A Delsarte–Yudin test of the axes through an eigenspace embedding of the block graph of a Steiner system S(2, 5, 45) as a ground state of 1/(r² + 2) on ℝP⁵³

N = 99 undirected axes in ℝ⁵⁴ act as classical particles. Two at an angle θ have the distance r = sin θ. The energy E sums 1/(r² + 2) over all 4851 pairs, and E₀ is its minimum. The candidate is the axes through the vertices of the block graph of a Steiner system S(2, 5, 45), which is distance-regular with intersection array {50, 24; 1, 25}, projected on the eigenspace −5 of its adjacency matrix and normalized.

Bounds are rounded outwards (lower ones down, upper ones up). Unlike other decimals, differences from a bound (also as percentages) use its printed value.

A vertex has 50, 48 others at graph distances 1, 2. The eigenvalue equation for the inner products t_i at distance i reads 50t₁ = −5, 1 + 25t₁ + 24t₂ = −5t₁, so they are −1/10, 1/12. Their squares sum to 11/6 over all vertices, which confirms the dimension 99/(11/6) = 54. For axes these inner products are squared.

With t = cos²θ, a pair has f(t) = 1/(3 − t). The zonal polynomials of ℝP⁵³ are P₁ = (54t − 1)/53, P₂ = (3248t² − 336t + 3)/2915, P₃ = (14384t³ − 3480t² + 174t − 1)/11077, … Decimals are calculated from unrounded values, and then rounded.
t | partners n | f | P₁ | P₂ | P₃
1/144 | 48 | 144/431 | −5/424 | 97/343440 | 769/187930368
1/100 | 50 | 100/299 | −23/2650 | −2/165625 | 2309/62937500
So E/N = ½ Σ n f = 2110844/128869. The candidate's structure factors S_k = 1 + Σ n P_k are S₁ = 0, S₂ = 181192/178875, S₃ = 1.0020, so it's a 1-design. Any configuration's S_k are sums of squares, and for h = Σ c_k P_k,
2E/N = 99c₀ − h(1) + Σ n (f − h) + Σ_(k≥1) c_k S_k.
A bound needs h ≤ f and c₁, c₂, … ≥ 0.

Interpolating f at its own 1/144, 1/144, 1/100, 1/100 gives Newton coefficients 144/431, 20736/185761, 0.037333547175, 0.012486136179, and h = 0.33542875585 + 0.11297226199 P₁ + 0.035949369118 P₂ + 0.0096154706935 P₃. It proves E₀/N ≥ 16.35674, and misses the candidate by (c₂S₂ + c₃S₃)/2 ≈ 0.0230.

With S₁ = 0 the 98 partners have the mean t = 5/588, so Jensen's inequality suggests a tangent nearby. At t = 1/118, f = 118/353 and f′ = 13924/124609, so the tangent is h = 0.33539994585 + 0.10967223995 P₁. The slack f − h = (13924/124609)(t − 1/118)²/(3 − t) is nonnegative on [0, 1). Hence E₀/N ≥ (99c₀ − h(1))/2 ≈ (99 × 0.33539994585 − 55460/124609)/2, and
16.37976122 ≤ E₀/N ≤ 16.37976550.

These bounds differ by 4.28×10⁻⁶, which is 0.0076% of the 0.0562 saved over random positions. Of the slack, 49.1% comes from t = 1/144 and 50.9% from t = 1/100.